Building the Kantorovich potential of five electrons on 9 sites of a kagome lattice

A finite lattice model has five electrons, at most one per site. Along two unit vectors at 60°, the sites are A (5,0), B (0,1), C (1,1), D (2,1), E (3,1), F (3,2), G (3,3), H (4,3), J (3,4):

           A
  B C D E
         F
          G H
           J

The Coulomb pair energy 60/r is rounded to w = 60, 35, 30, 23, 20, 17, 17, 14, 13, 12, 11 at squared distances r² = 1, 3, 4, 7, 9, 12, 13, 19, 21, 27, 28. The mean occupations are ρ = A 0.8, B 0.2, C 0.6, D 0.3, E 0.6, F 0.7, G 0.4, H 0.8, J 0.6. A plan is a mixture of configurations (lists of occupied sites) with these means, and V is the least mean repulsion of any plan. No quantum state with these occupations has less.

The pair energies are
   B  C  D  E  F  G  H  J
A 13 17 23 35 30 23 23 17
B    60 30 20 17 14 11 12
C       60 30 23 17 14 14
D          60 35 23 17 17
E             60 30 23 20
F                60 35 30
G                   60 60
H                      60

Given any potential u on the sites, call a configuration's repulsion minus its sum of u its net energy. If c is the lowest of the 126 net energies, averaging gives V ≥ c + Σ u_i ρ_i. Start from the Hartree potential Σ_{j≠i} w_ij ρ_j, rounded: u = A 100, B 101, C 104, D 154, E 152, F 158, G 182, H 132, J 135. The lowest is ABDGJ, with c = 232 − 100 − 101 − 154 − 182 − 135 = −440, so V ≥ −440 + 670 = 230.

If every lowest configuration has at most k electrons in a set S, but ρ(S) > k, raising u on S by δ gains δ(ρ(S) − k), until a fuller configuration ties. Each step scans many sets for an S with a large gain. It lists the configurations that are lowest, then one that ties with them soonest and its present net energy.
1. S = ACEFHJ has ρ = 4.1 but gets 2 from ABDGJ. ABEGJ has 3 there, at 244 − 100 − 101 − 152 − 182 − 135 = −426, so δ = 14. Now u = (114, 101, 118, 154, 166, 172, 182, 146, 149), c = −468, V ≥ 259.4.
2. S = AEFHJ has ρ = 3.5 but gets at most 3 from ABDGJ, ABEGJ. ABEFJ has 4 there, at 254 − 114 − 101 − 166 − 172 − 149 = −448, so δ = 20. Now u = (134, 101, 118, 154, 186, 192, 182, 166, 169), c = −528, V ≥ 269.4.
3. S = ABCFGH has ρ = 3.5 but gets 3 from ABEFJ, ABEGJ, ADFHJ. ABEGH has 4 there, at 252 − 134 − 101 − 186 − 182 − 166 = −517, so δ = 11. Now u = (145, 112, 129, 154, 186, 203, 193, 177, 169), c = −561, V ≥ 274.9.
4. S = FG has ρ = 1.1 but gets 1 from ABEFJ, ABEGH, ABEGJ, ADFHJ. ACFGJ has 2 there, at 291 − 145 − 129 − 203 − 193 − 169 = −548, so δ = 13. Now u = (145, 112, 129, 154, 186, 216, 206, 177, 169), c = −574, V ≥ 276.2.
5. S = CDEFGH has ρ = 3.4 but gets at most 3 from ABEFJ, ABEGH, ABEGJ, ACFGJ, ADFHJ. ACEGH has 4 there, at 272 − 145 − 129 − 186 − 206 − 177 = −571, so δ = 3. Now u = (145, 112, 132, 157, 189, 219, 209, 180, 169), c = −583, V ≥ 277.4.
6. S = BCDEF has ρ = 2.4 but gets 2 from ABEGH, ACEGH, ACFGH, ACFGJ, ADFHJ. BEFHJ has 3 there, at 288 − 112 − 189 − 219 − 180 − 169 = −581, so δ = 2. Now u = (145, 114, 134, 159, 191, 221, 209, 180, 169), c = −587, V ≥ 278.2.
7. S = BCD has ρ = 1.1 but gets 1 from ABEGH, ACEGH, ACFGH, ACFGJ, ADFHJ, BEFHJ. ABDFH has 2 there, at 234 − 145 − 114 − 159 − 221 − 180 = −585, so δ = 2. Now u = (145, 116, 136, 161, 191, 221, 209, 180, 169), c = −589, V ≥ 278.4.
8. S = CDEF has ρ = 2.2 but gets at most 2 from ABDFH, ABEGH, ACEGH, ACFGH, ACFGJ, ADFHJ, BEFHJ. CEFHJ has 3 there, at 309 − 136 − 191 − 221 − 180 − 169 = −588, so δ = 1. Now u = (145, 116, 137, 162, 192, 222, 209, 180, 169), c = −591, V ≥ 278.6.
9. S = AEF has ρ = 2.1 but gets 2 from ABDFH, ACEGH, ACFGH, ACFGJ, ADFHJ, BEFHJ, CEFHJ. ABEFJ has 3 there, at 254 − 145 − 116 − 192 − 222 − 169 = −590, so δ = 1. Now u = (146, 116, 137, 162, 193, 223, 209, 180, 169), c = −593, V ≥ 278.7.

The lowest configurations can now be mixed into ρ, and such a plan attains the bound:
probability | configuration | repulsion | sum of u
0.3 | ACEGH | 17 + 35 + 23 + 23 + 30 + 17 + 14 + 30 + 23 + 60 = 272 | 865
0.2 | ADFHJ | 23 + 30 + 23 + 17 + 35 + 17 + 17 + 35 + 30 + 60 = 287 | 880
0.2 | CEFHJ | 30 + 23 + 14 + 14 + 60 + 23 + 20 + 35 + 30 + 60 = 309 | 902
0.1 | ABDFH | 13 + 23 + 30 + 23 + 30 + 17 + 11 + 35 + 17 + 35 = 234 | 827
0.1 | ABEFJ | 13 + 35 + 30 + 17 + 20 + 17 + 12 + 60 + 20 + 30 = 254 | 847
0.1 | ACFGJ | 17 + 30 + 23 + 17 + 23 + 17 + 14 + 60 + 30 + 60 = 291 | 884
Hence V = 0.3·272 + 0.2·287 + 0.2·309 + 0.1·234 + 0.1·254 + 0.1·291 = 278.7, which is 56.19 below the mean field, Σ_{i<j} w_ij ρ_i ρ_j = 334.89. Relative to that 56.19, the gap was 87% initially, 17% after step 2, 2.3% after step 5, 0.53% after step 7 and 0.18% after step 8.